Error bounds on the dipole moment μ_z of chlorine monofluoride

Chlorine monofluoride, ClF, has a bond of 1.64 Å, with z pointing from Cl to F. Ĥ is the Coulomb Hamiltonian of 10 electrons (16 more are frozen) in 8 orbitals: 2π⁴ 7σ² 3π⁴ of Hartree–Fock (RHF) in cc-pVTZ, and the span of their 3 most occupied MP2 natural virtuals. Its rounded integrals define a finite-basis problem, not the continuum one. Energies are in mEh, with totals counted from E(RHF) = −558.900 Eh. The Fock levels are 2π −720 (87% on F), 7σ −694 (60% on F), 3π −493 (87% on Cl), 8σ 254 (64% on Cl) and 4π 1057. Percentages are uncertified weights of orbitals on atoms and, below, of vectors in excitations i → a of the RHF determinant (only the largest are listed).

ψ is the lowest of 326 ¹A₁ states (in C₂v), and A is the dipole moment μ_z, Σqz over all charges q, about the centre of nuclear charge (in D). Operators are projected on these states. Enclose ⟨A⟩ in ψ from the means E, a and standard deviations σ, Δ of Ĥ, A in trial states φ: configuration interaction truncated by excitation rank. A sharp floor under the second level may be used. Bounds are rounded outwards. Widths are taken from the printed bounds; other table entries, intermediate steps and diagnostics use unrounded values.

As an exception, ratios quoted in the text come from the printed numbers. Bounds on sin θ and the margin after ± are rounded up, and the worst-case cos θ down.

The one-electron matrix of A has the rounded eigenvalues −5.2 (×2), −4.32, −2.43 (×2), 2.43, 3.29 (×2), and the frozen electrons add 11.11. Filling the unrounded ones from either end with 5 pairs gives A₋ = −28.1 ≤ A ≤ A₊ = 19.4. Shell by shell, RHF gives 11.108 (frozen electrons) − 4×4.231 (2π) − 2×1.769 (7σ) + 4×2.026 (3π) ≈ −1.25. The determinant's Δ² = 2×3.27² (7σ → 8σ) + 4×1.67² (3π → 4π) + … ≈ 5.71², and its σ² = 484² is 28% 2π² → 4π², 26% 2π 7σ → 8σ 4π and 18% 7σ 3π → 8σ 4π. The second ¹A₁ level (55% 3π² → 8σ²), rounded down, is β = 556. A verified Cholesky factorization of Ĥ − β plus a rank-one term proves that only ψ lies below it (this step needs the whole matrix, and is not timed below).

Write ψ = φ cos θ + χ sin θ, with χ ⊥ φ. Any admixture of levels above β adds to the spread of φ's energy, so (Temple, Eckart) tan θ ≤ σ/(β − E), which for CISD is 133.6/(556 + 85.0): at worst, sin θ = 0.204 and cos θ = 0.9789. If B ⪰ 0 has mean b in φ, Cauchy–Schwarz gives ⟨B⟩ ≥ ⟨ψ|B|φ⟩²/b ≥ (b cos θ − Δ sin θ)²/b for a positive bracket (Weinhold). Here a = −1.12 and Δ = 4.906. For B = A + 28.1 the bracket is 26.98×0.9789 − 4.906×0.204 = 25.41, so ⟨A⟩ ≥ −28.1 + 25.41²/26.98 ≈ −4.2. For B = 19.4 − A the bracket is 20.52×0.9789 − 4.906×0.204 = 19.09, so ⟨A⟩ ≤ 19.4 − 19.09²/20.52 ≈ 1.7. Without Δ, the bound a ± (A₊ − A₋) sin θ = −1.12 ± 9.69 is 3.3 times as wide.

The same steps for each trial state, with the milliseconds taken to find it, give:
φ | dimension | ms | E | σ | a | Δ | sin θ ≤ | lower | upper
RHF | 1 | <0.1 | 0.0 | 484 | −1.25 | 5.71 | 0.657 | −18.0 | 12.7
CISD | 43 | 0.2 | −85.0 | 134 | −1.12 | 4.91 | 0.204 | −4.2 | 1.7
CISDT | 127 | 0.5 | −86.1 | 109 | −1.18 | 4.87 | 0.167 | −3.6 | 1.0
CISDTQ | 249 | 2 | −88.5 | 26.0 | −1.16 | 4.84 | 0.0404 | −1.59 | −0.73
CISDTQ5 | 308 | 3 | −88.6 | 7.00 | −1.16 | 4.84 | 0.0109 | −1.27 | −1.05

Every interval contains the RHF value, −1.251, so the direction of the correlation shift is not decided. ⟨A⟩ is negative, as CISDTQ is the first to prove, so that the F end is the negative one. The width at CISDTQ5 is 2.4 times 0.0928, the distance from RHF's −1.2507 to the uncertified true −1.1579.

Diagonalization (uncertified) gives E₀ = −88.58 and ⟨A⟩ = −1.158, and locates the slack. For some of the trial states, the table compares the bound on sin θ that an exact E₀ would allow with the true value, and then shows what the error χ is made of and how much it changes ⟨A⟩:
φ | E − E₀ | Eckart's √((E − E₀)/(β − E₀)) | true sin θ | χ | unsigned cosine of χ and (A − a)φ | linear term, sin 2θ ⟨χ, Aφ⟩ | ⟨A⟩ − a
CISD | 3.6 | 0.075 | 0.029 | 64% quadruples | 0.14 | −0.040 | −0.033
CISDT | 2.5 | 0.063 | 0.024 | 90% quadruples | 0.074 | 0.018 | 0.020
CISDTQ | 0.10 | 0.013 | 0.0041 | 89% 5-fold excitations | 0.066 | −0.0026 | −0.0024
CISDTQ5 | 0.0072 | 0.0034 | 0.0010 | 98% 6-fold excitations | 0.018 | 0.00018 | 0.00019

At CISDT, the bound on sin θ is 7.0 times the truth: it allows for an error only 645 above E₀, while the root-mean-square excitation is 4460. For CISDT, (A − a)φ is 93% singles and χ mainly quadruples, and taking the two as parallel overstates the linear term 14-fold.

With CISDTQ5's sin θ ≤ 0.0109, other observables are bounded too:
observable | range | RHF | a | Δ | lower | upper
quadrupole moment Θ_zz, ½Σq(3z² − r²) over all charges q, about the centre of nuclear charge (in ea₀²) | [−9.6, 11.4] | 0.96 | 1.14 | 2.63 | 1.08 | 1.21
kinetic energy, ½Σp² over the 10 active electrons (in Eh) | [18.8, 45.5] | 28.35 | 28.30 | 4.69 | 28.19 | 28.41

Varying Cl–F, with new orbitals, CISDTQ5 gives:
Cl–F | β − E | σ | sin θ ≤ | range | a | Δ | lower | upper
1.40 Å | 819 | 5.03 | 0.00614 | [−21.2, 20.4] | −0.21 | 4.56 | −0.27 | −0.15
1.64 Å | 645 | 7.00 | 0.0109 | [−28.1, 19.4] | −1.16 | 4.84 | −1.27 | −1.05
1.90 Å | 387 | 9.56 | 0.0247 | [−36.1, 18.3] | −1.67 | 5.00 | −1.94 | −1.40
2.20 Å | 197 | 13.5 | 0.0685 | [−45.6, 16.9] | −1.7 | 4.83 | −2.6 | −0.9
2.60 Å | 81 | 19.2 | 0.230 | [−58.4, 15.5] | −1.0 | 3.89 | −5.8 | 1.6

So ⟨A⟩ falls at each step up to 1.90 Å.